A donor at the edge of a square quantum well

An electron between hard walls at z = 0 and 0.75 has H = ½p² − 1/r, with r measured from z = 0 on the axis, in effective atomic units. In the continuum, enclose E, the third level with L_z = 0, measured from (8/9)π².

Bounds are rounded outwards (lower ones down, upper ones up), with the costs Δ rounded down, and θ and the lowest K up. Percentages come from the printed bounds, and the one after “at most” is rounded up.

With ρ the distance in the plane, 1/r ≤ 1/ρ gives the two-dimensional level n = 5/2, E ≥ −2/25.

Subband n is sin(nπz/0.75). The next six subbands, 2, 3, 4, 5, 6 and 7, cost 3, 8, 15, 24, 35 and 48 times (8/9)π² more than the lowest, or at least Δ = 26.3, 70.1, 131, 210, 307 and 421. Hydrogen's ground state gives ⟨1/r⟩ ≤ √(2⟨K⟩) for the whole kinetic energy K. The ratio of that bound to K's excess over the threshold falls as K grows. So in the higher subbands it is greatest at their lowest K, about 35.1, where it's √70.2/26.3 ≤ θ = 0.32. So 0.68Δ is left after the attraction. Let V(ρ) be the elements of 1/r from the lowest subband, with V₁ the diagonal one. Keeping that subband alone, the planar well of depth V₁ bounds E from above. Completing a square with each higher subband's remaining cost gives the deeper well W = V₁ + ΣV²/(0.68Δ), which bounds it from below. The table shows three of the V. Its W sums five, unrounded, and charges the rest of the variance to the sixth Δ.
ρ | 1/ρ | V₁ | V to 2 | V to 3 | V to 4 | variance of 1/r | W | 0.99/ρ + 0.0014
0.03 | 33.3 | 3.20 | 1.5 | 0.80 | 0.58 | 3.6 | 3.34 | 33.0
0.06 | 16.7 | 3.10 | 1.3 | 0.65 | 0.42 | 2.5 | 3.21 | 16.5
0.1 | 10.0 | 2.93 | 1.1 | 0.46 | 0.27 | 1.6 | 3.01 | 9.90
0.3 | 3.33 | 2.14 | 0.45 | 0.059 | 0.025 | 0.20 | 2.15 | 3.30
0.6 | 1.67 | 1.41 | 0.13 | −0.0071 | 0.0049 | 0.018 | 1.41 | 1.65
1 | 1.00 | 0.932 | 0.040 | −0.0055 | 0.0021 | 0.0016 | 0.932 | 0.991
3 | 0.333 | 0.330 | 0.0018 | −3.7e-4 | 1.4e-4 | 3.5e-6 | 0.330 | 0.331
6 | 0.167 | 0.166 | 2.3e-4 | −4.9e-5 | 1.8e-5 | 5.7e-8 | 0.166 | 0.166
10 | 0.100 | 0.0999 | 5.1e-5 | −1.1e-5 | 4.0e-6 | 2.7e-9 | 0.0999 | 0.100
30 | 0.0333 | 0.0333 | 1.9e-6 | −4.0e-7 | 1.5e-7 | 3.7e-12 | 0.0333 | 0.0344
The last column is proved to exceed W, so E ≥ −0.0014 − 0.99²/(2·2.5²) ≥ −0.0799. The mean squared separation along z is 0.5625·(1/3 − 0.5/π²) ≈ 0.159, so far out V₁ ≈ 1/ρ − 0.0795/ρ³.

Fine staircases put V₁'s level between −0.064649 and −0.064579, so E ≤ −0.064579. All the V² add up to the variance of 1/r in the lowest subband, so W's sum can stop after a few terms, with the remainder charged to the next Δ:
terms | next Δ | lower | gap/binding | seconds
0 | 26.3 | −0.064763 | 0.28% | 0.6
1 | 70.1 | −0.064752 | 0.27% | 0.6
2 | 131 | −0.064751 | 0.27% | 0.6
3 | 210 | −0.064751 | 0.27% | 0.6
5 | 421 | −0.064750 | 0.26% | 0.7
So one subband misses at most 0.27% of the binding energy, which is taken at the upper bound. The staircases' own error is 41% of the last gap.

The one-subband state has ⟨ρ⟩ ≈ 11.7 and ⟨V₁⟩ ≈ 0.121, and ⟨V²⟩/Δ is 0.0017/26.3 ≈ 6.5e-5 for 2, 1.9e-4/70.1 ≈ 2.7e-6 for 3, 6.7e-5/131 ≈ 5.1e-7 for 4, 2.3e-5/210 ≈ 1.1e-7 for 5 and 1.2e-5/307 ≈ 3.9e-8 for 6 (uncertified).

Scaling the whole geometry, with each E measured from its own subband:
width | θ | lower | upper | gap/binding
0.225 | 0.096 | −0.0724862 | −0.0724345 | 0.071%
0.45 | 0.2 | −0.0684582 | −0.0683663 | 0.13%
0.6 | 0.26 | −0.066444 | −0.066317 | 0.19%
0.75 | 0.32 | −0.064750 | −0.064579 | 0.26%
0.9 | 0.39 | −0.063291 | −0.063064 | 0.36%